A spin glass with local fields on the kagome lattice, repeating every 27 sites

The infinite kagome lattice consists of the integer points (x, y) with x and y not both even, with metric R² = x² + xy + y². Spins σ = ±1 have H = −Σ J σσ′ − Σ η σ, with bonds on the pairs at R² = 1. The couplings have periods (6,0) and (0,6). A cell's sites are a (1,0), b (3,0), c (5,0), d (0,1), e (1,1), f (2,1), g (3,1), h (4,1), i (5,1), j (1,2), k (3,2), l (5,2), m (0,3), n (1,3), o (2,3), p (3,3), q (4,3), r (5,3), s (1,4), t (3,4), u (5,4), v (0,5), w (1,5), x (2,5), y (3,5), z (4,5), A (5,5). Two letters name a bond, which may cross into the next cell. Unless listed, J = 1 and η = 0.

Sample 1: J = −1 on ci, ko, os, qr, vw, wx; η = 1 on u; η = −2 on a; η = 2 on g, k, l, o, y.
Sample 2: J = −1 on ch, cv, hk, il, kp, sv, uA, vA; η = −1 on d, k, p, u; η = 1 on a, s, w, y; η = −2 on l, x; η = 2 on g, i, v, A.
Sample 3: J = −1 on ad, ae, ax, bf, dl, gk, hi, jm, no, sv, uA; η = −1 on e, g, m, q, r, t; η = 1 on f, j, w, x; η = −2 on a, o, p.
Sample 4: J = −1 on ae, by, cv, de, fj, hi, il, ns, qt, sv, uz, wx, yz, zA; η = −1 on c, z; η = 1 on f, g, i, s, y; η = −2 on k, l, A; η = 2 on b, e, o, q, x.

Bound each sample's ground-state energy per cell, E₀, over all configurations of the infinite lattice.

Per cell, E = −S + 2W, where S is the sum of the strengths |J| and |η|, and W is that sum over the broken (positive) terms. A loop with a negative product of J, or a path [a…b] with a negative product of J and its two end fields, must break one of these terms. If such loops and paths are weighted so that those through each term add to at most its strength, their total weight is at most W. Those tried here repeat no letter, paths have at most 6 terms, and loops must close in the infinite lattice.

Sample 1 has S = 67. Its shortest candidates have 3 terms ([ko], awx, chi, kop, lqr, nos, svw), and the best weights give W ≥ 6. Breaking aw, ch, ko, lq, no, sv in every cell would pay for these, but gives [adl] no break. Allowing up to 4, 5 terms (10, 16 candidates) gives 7, 8.
The certificate puts weight 1 on awx, chi, lqr, nos, svw, [ko], [adl], [aefg]. So E₀ ≥ −67 + 2·8 = −51.
Setting σ = +1 on the whole cell breaks ci, ko, os, qr, vw, wx, a (a single letter is a field), so W = 8 and E₀ = −51. The shortest loops and paths proved 75% of W.

Sample 2 has S = 74. Its shortest candidates have 3 terms ([ad], [ax], [di], [gk], [kp], [sv], [vA], [wx], [xy], chi, dil, ghk, kop, svw, uzA), and the best weights give W ≥ 10. Breaking ch, dl, gk, kp, sv, uz, vA, d, x in every cell would pay for these, but gives [icv] no break. Allowing up to 4, 5 terms (36, 90 candidates) gives 12, 14.
The certificate puts weight 1 on chi, dil, ghk, kop, svw, uzA, [ax], [vA], [vcA], [defg], [gbyx], [lqty], [ptxw], [snmu]. So E₀ ≥ −74 + 2·14 = −46.
Setting σ = +1 only on c, i, v, A breaks cv, di, hi, hk, kp, vw, vA, zA, a, g, s, w, y, so W = 14 and E₀ = −46. The shortest loops and paths proved 71% of W. A ground state can break terms with spare strength only at zero density, and here these are ad, ae, aw, bf, bz, ej, fj, jm, jn, lr, mr, no, os, pq, qr, ru, yz, i, k, l.

Sample 3 has S = 70. Its shortest candidates have 3 terms ([ae], [aw], [ef], [ej], [fg], [tx], awx, bfg, chi, dil, ghk, jmn, nos, svw, uzA), and the best weights give W ≥ 11. Breaking aw, ch, di, fg, gh, jm, no, sv, tx, uz, e in every cell would pay for these, but gives [gko] no break. Allowing up to 4, 5 terms (33, 73 candidates) gives 23/2, 12.
The certificate puts weight 1 on bfg, chi, dil, ghk, jmn, nos, svw, uzA, [aw], [ej], [qtx], [axyt]. So E₀ ≥ −70 + 2·12 = −46.
Setting σ = +1 only on d, e, f, j, n, s breaks ax, di, fg, gk, hi, mn, os, sw, uA, e, w, x, so W = 12 and E₀ = −46. The shortest loops and paths proved 92% of W.

Sample 4 has S = 77. Its shortest candidates have 3 terms ([by], [bz], [ci], [gk], [ko], [lq], [zA], awx, chi, cvA, dil, efj, nos, pqt, svw), and the best weights give W ≥ 13. Breaking aw, by, ci, cv, di, ef, gk, ko, lq, no, pq, sv, z in every cell would pay for these, but gives [bzy] no break. Allowing up to 4 terms (47 candidates) gives 16.
The certificate puts weight 1 on awx, cvA, dil, efj, nos, pqt, svw, [ko], [lq], [zA], [bzy], [byx], [fgk], [lrq]; 1/2 on chi, [ci], [chg], [ghi]. So E₀ ≥ −77 + 2·16 = −45.
Setting σ = −1 only on a, d, j, l, m, n, q, r, u, v, w, A breaks ax, by, cA, di, ej, hi, no, pq, sw, yz, c, k, q, z, so W = 16 and E₀ = −45. The shortest loops and paths proved 81% of W. Strength is spare on ad, ae, bf, bg, de, hk, jm, jn, kp, mn, mr, mu, op, ru, tx, ty, uz, uA, e, o, s, x, A.

All this took 0.3 s, with the cell's loops and paths already listed.